A moment bootstrap for the Hubbard model on the Lieb lattice at n = 5/9

Spin-½ electrons move on an infinite two-dimensional lattice with sites A, B and C in each cell. Each cell's bonds, with the far end's cell offset in brackets, are A–B, A–C, B–A(1,0), C–A(0,1). Coordination numbers are 4 for A, and 2 for B and C.

  H = −Σ_bonds t T_ij + Σ_sites U d_i,

with T_ij = Σ_σ (c†_iσ c_jσ + h.c.), n_i = n_i↑ + n_i↓ and d_i = n_i↑ n_i↓. Here t = 1 and U = 16. There are n = 5/9 electrons per site, or 5/3 per cell, and e is the ground-state energy per site. Which families of operators raise the lower bound on e most?

Bounds on e are rounded outwards (lower ones down, upper ones up). Gaps and percentages come from the rounded bounds.

For any operators O_a, the matrix ⟨O_a† O_b⟩ is positive semidefinite. The expectation values (moments) of a ground state averaged over the symmetries of H obey this. So the least energy of all symmetric moments that do, and that have the given density, is a lower bound, which a sum of squares certifies. Sites are named by position, so B10 is site B of cell (1,0). The equations of motion
  [c↑(A11), H] = −[c↑(B01) + c↑(C10) + c↑(B11) + c↑(C11)] + 16 n↓(A11) c↑(A11),
  [c↑(B00), H] = −[c↑(A00) + c↑(A10)] + 16 n↓(B00) c↑(B00)
suggest which O to try.

Positive density matrices on single bonds, kept throughout, give e ≥ −1.2896. At that optimum the amplitudes g = ⟨c†_i↑ c_j↑⟩ around site A have Σg² = 4 × 0.2515² ≈ 0.253, above Pauli's limit ⟨n↑⟩(1 − ⟨n↑⟩) = 0.244 × 0.756 ≈ 0.184. Operators are taken from windows: those of radius 0 to 5, counted in bonds, around the site B00 hold 1, 3, 9, 15, 31 and 41 sites. Taking as O every c_i and c†_i in the largest window gives −1.1555. That optimum has Σg² = 4 × 0.2183² ≈ 0.191. The site is empty, spin up, spin down or doubly occupied with probabilities 0.334, 0.3325, 0.3325 and 0.001, for which Cauchy–Schwarz allows 0.3325(√0.334 + √0.001)² ≈ 0.124, so no state has these moments. Adding b_iσ = (2n_i,−σ − 1)c_iσ gives −0.9431. With windows of radius 0, 1, 2, 3 and 5 this bound is −1.2896, −1.2896, −0.9645, −0.9497 and −0.9431.

Upper bounds come from trial states. Uncorrelated sites, filled at random so as to minimize just the on-site terms, have energy 0. A Hartree–Fock state (local spins up to 0.29, a net spin of 0.28 per site) gives e ≤ −0.6387. Separate strips holding 11/12 of the bonds, in matrix-product states of bond dimension 120, give e ≤ −0.7276. A gap is the distance from a lower bound to −0.7276, relative to the energy 0.7276 gained over the uncorrelated sites.

Each round now tries every remaining family and keeps the best. One-site operators fill the window of radius 3, and the others that of radius 2, which has 8 bonds. Here a pair i, j is a bond; a triple i, j, k is any three connected sites; l is two bonds from i; ñ_i = n_i − 1; S is the spin. Adjoints and all spin components are included. The 4-site ρ is the density matrix of the sites B01 C10 A11 B11. A ground state also has ⟨[H, O]⟩ = 0, which is tried for number-conserving O of low degree whose equation needs no new moments. Trials above a size limit were skipped. Each entry is the rise of the rounded lower bound, in percent of the distance 0.2155 from −0.9431 to the upper bound, and 0 stands for anything under 0.05.
family | new moments at first | round 1 | round 2 | round 3 | round 4 | round 5
{n_i, n_i², S_i, c†_i c_j} | 154 | 0 | 0 | 0.1 | 0 | 0.2
{c_i c_i, c_i c_j} | 51 | 0 | 0 | 0 | 0 | 0
ñ_i c_j | 173 | 34.9 | 4.0 | 3.1 | kept | kept
S_i c_j | 194 | 44.6 | kept | kept | kept | kept
c†_i c_j c_j | 173 | 0.8 | 2.2 | 0.8 | 0.2 | not tried
{c†_i b_j, b†_i b_j} | 213 | 27.1 | 0 | 0 | 0 | not tried
S_i b_j | 194 | 37.5 | 4.6 | kept | kept | kept
ñ_i b_j | 173 | 27.8 | 0.6 | 2.8 | 0.3 | not tried
c†_i c_j c_k | 1237 | 14.5 | not tried | not tried | not tried | not tried
c†_i c_l | 78 | 0 | 0 | 0 | 0 | 0
ñ_i c_l | 306 | 0.7 | 0.2 | 0.1 | 0.3 | not tried
S_i c_l | 352 | 3.2 | 3.7 | 2.3 | 2.6 | kept
4-site ρ | 464 | 22.7 | 1.9 | 0.6 | 0.1 | not tried
⟨[H, O]⟩ = 0 | 0 | 10.0 | 0.4 | 0.1 | 0 | 0.1
Once S_i b_j is in, the gain from ñ_i b_j grows from 0.6% to 2.8%. Once S_i c_j is in, the gain from c†_i c_j c_j grows from 0.8% to 2.2%. Most of what S_i b_j offered in round 1 is also supplied by S_i c_j. Most of what ñ_i c_j offered in round 1 is also supplied by S_i c_j.

In the ladder each row adds to those above it. The last columns are some uncertified means at one optimum. Sums and limits use their unrounded values.
added | moments | largest matrix | seconds for this solve alone | lower bound | gap | d_i on A | T_ij | S_i·S_j | Σg² | its Cauchy–Schwarz limit
bonds only | 14 | 4 | <0.1 | −1.2896 | 77% | 0.006 | 1.006 | −0.052 | 0.253 | 0.151
c_i | 58 | 41 | <0.1 | −1.1555 | 59% | 0.001 | 0.873 | −0.124 | 0.191 | 0.124
b_i | 164 | 82 | 0.3 | −0.9431 | 30% | 0.001 | 0.728 | −0.156 | 0.133 | 0.129
S_i c_j | 358 | 98 | 0.6 | −0.8469 | 16% | 0.009 | 0.685 | −0.079 | 0.117 | 0.158
S_i b_j | 615 | 114 | 1 | −0.8369 | 15% | 0.010 | 0.682 | −0.082 | 0.116 | 0.159
ñ_i c_j | 863 | 130 | 2 | −0.8302 | 14% | 0.010 | 0.677 | −0.074 | 0.115 | 0.159
S_i c_l | 1473 | 156 | 4 | −0.8245 | 13% | 0.010 | 0.673 | −0.079 | 0.113 | 0.160
{n_i, n_i², S_i, c†_i c_j} | 1593 | 156 | 5 | −0.8241 | 13% | 0.010 | 0.673 | −0.080 | 0.113 | 0.160

From the bound −0.8241 after round 5, leaving out b_i costs 0.0876; c_i costs 0.0553; S_i c_j costs 0.0268; S_i b_j costs 0.0100; S_i c_l costs 0.0061; ñ_i c_j costs 0.0061; {n_i, n_i², S_i, c†_i c_j} costs 0.0004.

The gap 0.0965 of the best bound splits among the terms of H by the difference of their uncertified means:
term | coefficient per site | mean in the bound | in the best trial state | part of the gap
d_i on A | 16/3 | 0.0097 | 0.0085 | −0.006
d_i on B and C | 32/3 | 0.00203 | 0.00201 | −0.0002
T_ij | −4/3 | 0.6732 | 0.5960 | 0.103

Result: −0.8241 ≤ e ≤ −0.7276, a gap of 13%. The best mean-field energy found, −0.6387, is too high by 0.0889 to 0.1854.